A two-dimensional donor with Rashba coupling, in a Zeeman field

In effective atomic units, H = ½p² + 1.5(σ_xp_y − σ_yp_x) − σ_z − 1/r, with Pauli matrices σ. Enclose E, the lowest level with J_z = L_z + σ_z/2 = 1/2, in the 2D continuum.

Bounds, including intermediate ones, are rounded outwards (lower ones down, upper ones up), and each ε up to which W ≥ 0 is proved is rounded down. Gaps and percentages come from the printed numbers.

Without the attraction, H₀ has the lowest band ½p² − √((1.5p_y)² + (1.5p_x)² + 1²). At its minimum the spin makes an angle with the field whose cosine is 4/9, and the energy is E₀ = −1.5²/2 − 1²/4.5 = −97/72.

Absorbing the coupling into a matrix gauge field costs at most (2.25 + 2.25)/2, so the diamagnetic inequality gives E ≥ −2 − 2.25 − 1 = −5.25. Giving 0.285p² to the attraction puts its lowest level in this sector, n = 1/2, at −2/0.57. Then the band of H₀ − 0.285p² starts at −1.5²/0.86 − 0.43·1²/4.5 ≥ −2.712. Together, E ≥ −6.221. From above, the trial function e^(−λr) with n, m, spin = 1/2, 0, ↑ has ⟨H⟩ = 0.5λ² − 2λ − 1, and λ = 2 gives E ≤ −3.

To prove E ≥ ε, show that H − ε has no negative eigenvalue. For a share t of the kinetic energy, write H − ε = [t(p² + λ²)/2 − 1/r] + W. The bracket is diagonal in the Sturmians, which are Coulomb functions with the common exponent λ and ⟨1/r⟩ = 1. Its entries are tλn − 1, with n = radial nodes + |m| + ½, so only the first few are negative. If W ≥ 0, then W ≥ WP(PWP)⁻¹PW for any projector P (Aronszajn), and with P on a few Sturmians that leaves a finite matrix. For one function φ, with w = ⟨s, Wφ⟩ on each Sturmian s, the determinant changes sign, so that one negative eigenvalue is lifted, if ⟨φ, Wφ⟩ + Σw²/(tλn − 1) < 0. Sturmians left out of a table have w = 0.

Take t = 0.505, λ = 3 and ε = −4.68. Then the band of H₀ − 0.2525p² starts at −1.5²/0.99 − 0.495·1²/4.5 ≥ −2.38273. That is at least ε + tλ²/2 = −2.4075, so W ≥ 0. For the single Sturmian φ with n, m, spin = 1/2, 0, ↑,
  Wφ = [0.7425/r + 0.18 + 1.5(σ_xp_y − σ_yp_x) − σ_z]φ.
The table has each operator's element between s and φ at λ = 1. By scaling, w is their sum with the weights 0.18/3 = 0.06, 1.5 and −1/3 ≈ −0.33333, plus 0.7425 for s = φ.
s (n, m, spin) | overlap | σ_xp_y − σ_yp_x | σ_z | w | tλn − 1 | w²/(tλn − 1)
1/2, 0, ↑ | 1/2 | 0 | 1/2 | 0.60584 | −0.2425 | −1.5136
3/2, 0, ↑ | −1/2 | 0 | −1/2 | 0.13667 | 1.2725 | 0.014679
3/2, 1, ↓ | 0 | √2/2 | 0 | 1.0607 | 1.2725 | 0.88415
The last column and ⟨φ, Wφ⟩ = 0.60584 add up to −0.0089 < 0. That lifts the bracket's only negative entry, so E ≥ −4.68.

A mixture φ = Σ c·s does better, at t = 0.32, λ = 4 and ε = −4.4. Then the band of H₀ − 0.16p² starts at −1.5²/1.36 − 0.68·1²/4.5 ≥ −1.80553. That covers ε + tλ²/2 = −1.84. With ⟨X⟩ for ⟨s, Xφ⟩ at λ = 4,
  w = ⟨s, Wφ⟩ = 2.72·n·c − 3.6⟨1⟩ + 1.5⟨σ_xp_y − σ_yp_x⟩ − ⟨σ_z⟩.
s (n, m, spin) | c | ⟨1⟩ | ⟨σ_xp_y − σ_yp_x⟩ | ⟨σ_z⟩ | w | tλn − 1 | w²/(tλn − 1)
1/2, 0, ↑ | 15 | 2.250 | −2.828 | 2.250 | 5.808 | −0.36 | −93.70
3/2, 0, ↑ | −3 | −3.000 | 1.225 | −3.000 | 3.398 | 0.92 | 12.55
3/2, 1, ↓ | −4 | −1.7165 | 10.607 | 1.7165 | 4.053 | 0.92 | 17.86
5/2, 0, ↑ | 0 | 0.75000 | 2.8284 | 0.75000 | 0.7926 | 2.2 | 0.29
5/2, 1, ↓ | 1 | 1.491 | −3.674 | −1.491 | −2.588 | 2.2 | 3.044
7/2, 0, ↑ | 0 | 0 | −1.225 | 0 | −1.838 | 3.48 | 0.9708
7/2, 1, ↓ | 0 | −0.35355 | 0 | 0.35355 | 0.9192 | 3.48 | 0.24
Here Σ cw = 58.13 and the last column sums to −58.75. Their total is negative, so E ≥ −4.4.

Now P takes all Sturmians with n ≤ N. The upper bound is Rayleigh–Ritz's in the same shells, with its own λ, and both are checked in interval arithmetic.
N | functions | λ | t | lower | upper | gap/binding | seconds, given λ
1/2 | 1 | 3 | 0.505 | −4.67 | −3.0 | 0.55 | 0.01
3/2 | 3 | 2.9 | 0.49 | −4.402 | −4.309 | 0.031 | 0.009
5/2 | 5 | 3 | 0.47 | −4.3814 | −4.3701 | 0.0037 | 0.009
9/2 | 9 | 3 | 0.472 | −4.378220 | −4.378126 | 3.1e-5 | 0.01
13/2 | 13 | 3 | 0.47 | −4.37819895 | −4.37819830 | 2.1e-7 | 0.009
The binding energy obeys 3.03097607 ≤ E₀ − E ≤ 3.03097673, and relative gaps use its lower end. The earlier lower bounds fall short of the best upper one by 29% (diamagnetic inequality), 61% (shared kinetic energy), 10% (one-function projection) and 0.72% (mixture).

Perturbation theory from −2 adds −1 at first order, and −2.25 (|m| = 1) at second order. Its total, −5.250, is below the best lower bound by 29% of the binding energy.

At N = 9/2 and λ = 3, a small t leaves more Sturmians with tλn < 1, and a large t makes W ≥ 0 fail sooner:
t | 1/(tλ) | W ≥ 0 is proved up to ε = | lower
0.05 | 6.67 | −1.621 | none found
0.1 | 3.33 | −1.900 | −4.3796
0.3 | 1.11 | −3.113 | −4.37834
0.472 | 0.706 | −4.373 | −4.378220
0.73 | 0.457 | −7.512 | −7.52

The best Ritz function's moments (uncertified), with the first trial's in brackets, are ⟨1/r⟩ ≈ 4.70 (4.00), ⟨r⟩ ≈ 0.401 (0.500), ⟨σ_xp_y − σ_yp_x⟩ ≈ −1.86 (0) and ⟨σ_z⟩ ≈ 0.638 (1.00). The weights of abs(m) = 0 and 1 are 0.8189 and 0.1811.

Other levels, bounded the same way:
sector | level | lower | upper | level − E ≥ | ≤
J_z = −1/2 | 1 | −3.5246 | −3.5245 | 0.8535 | 0.8537
J_z = 3/2 | 1 | −2.1562 | −2.1561 | 2.2219 | 2.2221
J_z = −3/2 | 1 | −2.0054 | −2.0053 | 2.3727 | 2.3729

Varying the Zeeman field:
Zeeman field | E₀ | binding at least | at most
0 | −1.125 | 2.7053 | 2.7056
0.5 | −85/72 | 2.8993 | 2.8996
1 | −97/72 | 3.0309 | 3.0310
2 | −145/72 | 3.0674 | 3.0675
4 | −4 | 2.7375 | 2.7376
So the binding energy isn't monotonic in it.